Blume–Capel model on the AlB₂-type lattice, with J₁, J₂, J₃ and D

The infinite AlB₂-type lattice consists of the integer points (x, y, z) with z even and x − y divisible by 3 (type A), or z odd and x − y not divisible by 3 (type B), with metric R² = 2x² + 2xy + 2y² + z². Each site has a spin S = 0 or ±1, and H = Σ J SᵢSⱼ + Σ D Sᵢ², counting each pair once, with couplings labelled by symmetry class.

class | R² | example | pairs per site
1 | 2 | (1,0,1) to (0,1,1), B–B | 1
2 | 3 | (0,0,0) to (1,0,1), A–B | 4
3 | 4 | (1,0,−1) to (1,0,1), B–B | 2/3

Bound the ground-state energy per site, E₀, for (J₁, J₂, J₃, D) = (3, 1, 2, 1), (4, −3, 1, 5) and (3, −1, −1, 1).

With spatial averages Q = ⟨S²⟩ and C = ⟨SᵢSⱼ⟩, the energy per site is E = J₁C₁ + 4J₂C₂ + (2/3)J₃C₃ + (1/3)DQ_A + (2/3)DQ_B. An inequality that holds in every state of a small cluster can be averaged over all the cluster's symmetry images. That makes it a linear constraint on these moments in any configuration, periodic or not. Below, a, b, c, … are the values on a cluster's sites, in order, and brackets give the classes of their pairs. Each step adds a constraint that the last optimum violates, and minimizes E again. The steps were picked from a wider search, with the final certificate known.

For (3, 1, 2, 1), E = (1/3)Q_A + (2/3)Q_B + 3C₁ + 4C₂ + (4/3)C₃. Term by term, E ≥ −25/3 at the moments (Q_A, Q_B, C₁, C₂, C₃) = (0, 0, −1, −1, −1).
On the pair a (1,0,1), b (0,1,1) [types BB; in class 1], a² + b² + 2ab ≥ 0 in all 3² states, so L₁ = Q_B + C₁ ≥ 0. It was −1 at the last optimum; now linear programming gives E ≥ −23/3 at (0, 1, −1, −1, −1).
On (0,0,0), (1,0,1) [types AB; in class 2], a² + ab ≥ 0 in all 3² states, so L₂ = Q_A + C₂ ≥ 0. It was −1; now E ≥ −22/3 at (1, 1, −1, −1, −1).
On the triangle a (0,0,0), b (1,0,1), c (0,1,1) [types ABB; bc in class 1; ab, ac in 2], b² + c² + ab + ac + 2bc ≥ 0 in all 3³ states, so L₃ = Q_B + C₁ + C₂ ≥ 0. It was −1; now E ≥ −13/3 at (1, 1, 0, −1, −1).
On (1,0,−1), (0,0,0), (1,0,1) [types BAB; ab, bc in 2; ac in 3], a² + c² + ab + 2ac + bc ≥ 0 in all 3³ states, so L₄ = Q_B + C₂ + C₃ ≥ 0. It was −1; now E ≥ −11/3 at (0, 1, −1, 0, −1).
The certificate is E + 11/3 = (1/3)L₂ + 3L₃ + (2/3)L₄ + 3(1 − Q_B) + (2/3)(1 + C₃), in which no term is negative. From above, a search of periodic cells suggests S = −1 where 4x − 4y + 3z ≡ 1, 11 mod 12; S = +1 for 5, 7; otherwise S = 0 (6-site cell). Per cell SᵢSⱼ sums to −6 over 6, 0 over 24 and −4 over 4 pairs, which matches the optimum, so E₀ = −11/3.
Relative to the ordering energy (a uniformly random configuration’s energy minus this one’s), 2/3 + 11/3 = 13/3, the gap went 108%, 92%, 85%, 15%, 0, and dropping one constraint reopens it to 54% (L₃) or 15% (L₄). Dropping just L₂ costs nothing. For general couplings the multipliers are D/3 on L₂, J₁ on L₃, (12J₂ − 3J₁ − D)/3 on L₄, 4J₂ − D on (1 − Q_B) and (3J₁ − 12J₂ + 2J₃ + D)/3 on (1 + C₃). Varying J₃ alone, the proof holds for J₃ ≥ 1.

For (4, −3, 1, 5), E = (5/3)Q_A + (10/3)Q_B + 4C₁ − 12C₂ + (2/3)C₃. With L₁ to L₄, E ≥ −40/3 at (0, 1, −1, 1, −1).
On the sites of L₂, a² − ab ≥ 0 in all 3² states, so L₅ = Q_A − C₂ ≥ 0. It was −1; now E ≥ −35/3 at (1, 1, −1, 1, −1).
On the sites of L₃, 2a² + b² + c² − 3ab − 3ac + 2bc ≥ 0 in all 3³ states, so L₆ = Q_A + Q_B + C₁ − 3C₂ ≥ 0. It was −2; now E ≥ −11/3 at (1, 1, −1, 1/3, −1).
On the sites of L₄, −ab + ac − bc ≥ −1 in all 3³ states, so L₇ = 1 − 2C₂ + C₃ ≥ 0. It was −2/3; now E ≥ −29/9 at (1, 1, −1, 1/3, −1/3).
On the sites of L₃, −ab − ac + bc ≥ −1 in all 3³ states, so L₈ = 1 + C₁ − 2C₂ ≥ 0. It was −2/3; now E ≥ −25/9 at (1, 1/3, −1/3, 1/3, −1/3).
On the sites of L₄, a² + c² − ab + 2ac − bc ≥ 0 in all 3³ states, so L₉ = Q_B − C₂ + C₃ ≥ 0. It was −1/3; now E ≥ −8/3 at (1, 1/2, 0, 1/2, 0).
The certificate is E + 8/3 = 3L₆ + (1/3)L₇ + L₈ + (1/3)L₉ + (4/3)(1 − Q_A). Take S = 0 where 4x − 4y + 3z ≡ 1, 11 mod 12; otherwise S = +1 (6-site cell). Per cell SᵢSⱼ sums to 0 over 6, 12 over 24 and 0 over 4 pairs, which matches the optimum, so E₀ = −8/3.
Relative to the ordering energy, 10/3 + 8/3 = 6, the gap went 178%, 150%, 17%, 9.3%, 1.9%, 0, and dropping one constraint reopens it to 50% (L₆), 5.6% (L₇), 9.3% (L₈) or 1.9% (L₉). As C₁ = −L₆ − L₇ + 2L₈ + L₉ − (1 − Q_A), any configuration within ε of E₀ has −3ε ≤ C₁ ≤ 3ε.

For (3, −1, −1, 1), E = (1/3)Q_A + (2/3)Q_B + 3C₁ − 4C₂ − (2/3)C₃. With L₁ to L₉, E ≥ −3 at (0, 1, −1, 0, 1).
The certificate is E + 3 = (1/3)L₁ + (1/3)L₆ + (3/2)L₈ + (5/6)(1 + C₁) + (2/3)(1 − C₃). Take S = −1 where x − y ≡ 1 mod 3; S = +1 for 2; otherwise S = 0 (3-site cell). Per cell SᵢSⱼ sums to −3 over 3, 0 over 12 and 2 over 2 pairs, which matches the optimum, so E₀ = −3.
Relative to the ordering energy, 2/3 + 3 = 11/3, dropping one constraint reopens the gap to 27% (L₈). Dropping just L₁ or L₆ costs nothing. For general couplings the multipliers are D/3 on L₁, D/3 on L₆, (−4J₂ − D)/2 on L₈, (6J₁ + 12J₂ − D)/6 on (1 + C₁) and −2J₃/3 on (1 − C₃). Varying J₃ alone, the proof holds for J₃ ≤ 0. Above 0 the structure is beaten by S = −1 where 4x − 4y + 3z ≡ 1, 11 mod 12; S = +1 for 5, 7; otherwise S = 0 (6-site cell), with moments (0, 1, −1, 0, −1).

The searches whose results were kept took 0.3 s.